One electron on the bare nuclei of C₃H₄F₃N (SMILES FC(F)(F)C1CN1)

The 11 nuclei of C₃H₄F₃N are fixed by this idealized Z-matrix, in bohr and degrees:
F1
C2 F1 2.55
F3 C2 2.55 F1 108
F4 C2 2.55 F1 108 F3 −115
C5 C2 2.8 F1 111 F3 120
C6 C5 2.85 C2 121 F1 45
N7 C6 2.75 C5 60 C2 −115
H8 C5 2.05 C2 111 F1 −170
H9 C6 2.05 C5 118 N7 −105
H10 C6 2.05 C5 119 N7 105
H11 N7 1.95 C5 110 C6 −105
One nonrelativistic electron in ℝ³ has H = −½Δ − Σ Zᵢ/rᵢ in atomic units. We enclose the deepest levels of this ion, C₃H₄F₃N⁵⁵⁺.

Bounds are rounded outwards (lower ones down, upper ones up). Percentages come from the printed numbers.

Near a nucleus Z, the other 10 attract by Φ + U₁ + U₂ + …, where the multipole Uₗ has the angular mean square (Mₗrˡ)²/(2l+1), so M₁ is the field. Its 1s level should be near e = −Z²/2 − Φ. Distances are shown rounded, but all sums use them unrounded.
F1: Φ = 6/2.55 + 2×9/4.13 + 6/4.41 + 6/5.50 + 7/5.44 + 1/6.17 + 1/7.48 + 1/5.07 + 1/4.68 ≈ 11.160, so e ≈ −51.660. The fields, 0.92 from C2, 0.53 from F3, 0.53 from F4, 0.31 from C5 and 6 more, combine to M₁ = 2.28; M₂ = 0.497 and M₃ = 0.146.
F3: Φ = 9/4.13 + 6/2.55 + 9/4.09 + 6/4.37 + 6/7.02 + 7/6.28 + 1/4.78 + 1/8.56 + 1/7.72 + 1/6.30 ≈ 10.692, so e ≈ −51.192. The fields, 0.92 from C2, 0.54 from F4, 0.53 from F1, 0.31 from C5 and 6 more, combine to M₁ = 2.33; M₂ = 0.536 and M₃ = 0.149.
F4: Φ = 9/4.13 + 6/2.55 + 9/4.09 + 6/4.48 + 6/6.06 + 7/7.02 + 1/5.15 + 1/7.34 + 1/6.21 + 1/7.38 ≈ 10.688, so e ≈ −51.188. The fields, 0.92 from C2, 0.54 from F3, 0.53 from F1, 0.30 from C5 and 6 more, combine to M₁ = 2.32; M₂ = 0.536 and M₃ = 0.150.

Cutting space into disjoint balls and their exterior, with Neumann conditions, lowers every level. For a nucleus alone in a ball of radius d, the slopes of hydrogen's regular s and p solutions at Zd give floors, in units of Z²: F (d = 1) has its first two levels above −0.501×81 and −0.149×81; N (d = 0.7) has no level under −0.508×49; C (d = 0.7) has no level under −0.522×36; H (d = 0.5) has no level under −3.056. In C2's ball the others attract by at most Σ Z/(distance − 0.7) ≈ 3×9/1.85 + 6/2.1 + 6/4.22 + 7/4.28 + 1/3.32 + 1/5.88 + 1/4.63 + 1/4.41, which rounds up to 21.5. The exterior's potential is harmonic, so it is lowest on some ball's surface. For each ball, here are that attraction, the floors under its first two levels, and the floor under the potential on its surface.
ball | others | first | second | surface
F1 | 15.2 | −55.8 | −27.3 | −24.2
C2 | 21.5 | −40.3 | – | −30.1
F3 | 14.6 | −55.2 | −26.7 | −23.6
F4 | 14.5 | −55.1 | −26.6 | −23.5
C5 | 17.9 | −36.7 | – | −26.5
C6 | 14.7 | −33.5 | – | −23.3
N7 | 13.9 | −38.8 | – | −23.9
H8 (the worst H) | 15.4 | −18.5 | – | −17.4
So at most 3 levels lie under ρ = −40.3, set by C2's first level, and the ground energy is at least −55.8, against −1568 for the united atom. The balls tried give no ρ a full hartree above the 1s levels of C and N, so those aren't enclosed.

With that count, Temple's lower bound lies about σ²/(−40.3 − e) under the energy of a trial function with variance σ². A plain 1s has σ² ≈ M₁²/Z² + 9M₂²/2Z⁴ + 45M₃²/Z⁶. The factor 1 + Σ Uₗ(1/(lZ²) + r/((l+1)Z)), over l ≤ L, cancels those multipoles and gains about 9M₁²/4Z⁴ + 15M₂²/2Z⁶ + 525M₃²/8Z⁸.
F1: σ² ≈ 2.28²/81 + 0.497²/1458 + 0.146²/11810 ≈ 0.064, and with every remainder bounded it is at most 0.065, costing 0.065/11.4 = 0.0057. Polarizing gains 0.0018 + 3.5×10⁻⁶ + 3.2×10⁻⁸, and leaves σ² ≤ 0.00028, 2.7×10⁻⁵, 2.4×10⁻⁵ for L = 1, 2, 3.
F3: σ² ≈ 2.33²/81 + 0.536²/1458 + 0.149²/11810 ≈ 0.067, and with every remainder bounded it is at most 0.068, costing 0.068/10.9 = 0.0062. Polarizing gains 0.0019 + 4.1×10⁻⁶ + 3.4×10⁻⁸, and leaves σ² ≤ 0.00032, 2.9×10⁻⁵, 2.6×10⁻⁵ for L = 1, 2, 3.
F4: σ² ≈ 2.32²/81 + 0.536²/1458 + 0.150²/11810 ≈ 0.067, and with every remainder bounded it is at most 0.067, costing 0.067/10.9 = 0.0061. Polarizing gains 0.0018 + 4.1×10⁻⁶ + 3.4×10⁻⁸, and leaves σ² ≤ 0.00032, 2.9×10⁻⁵, 2.6×10⁻⁵ for L = 1, 2, 3.

Lehmann's method treats the 3 functions together: if (H−λ)(H−ρ) is negative on the span of m of them, m levels lie between λ and ρ. Terms between sites are bounded by Cauchy–Schwarz. This and Ritz's upper bounds take 0.3 s of interval arithmetic. The table has each level's enclosure without polarization, its widths before rounding as L grows, and the best enclosure.
level | near | L=0 | widths at L=1, 2, 3 | best | width/Φ
1 | F1 | [−51.6659, −51.6601] | 2×10⁻⁵, 2×10⁻⁶, 2×10⁻⁶ | [−51.661973, −51.661970] | 3×10⁻⁵%
2 | F3 | [−51.1980, −51.1917] | 3×10⁻⁵, 2×10⁻⁶, 2×10⁻⁶ | [−51.193593, −51.193590] | 3×10⁻⁵%
3 | F4 | [−51.1945, −51.1883] | 3×10⁻⁵, 2×10⁻⁶, 2×10⁻⁶ | [−51.190190, −51.190187] | 3×10⁻⁵%

The F levels spread over at least 0.471, from F1 up to F4. To more digits F3's e is in [−51.1917261, −51.1917260], so level 2 lies between 0.00186 and 0.00187 below it. The balls' −55.8 was 8.0% too low.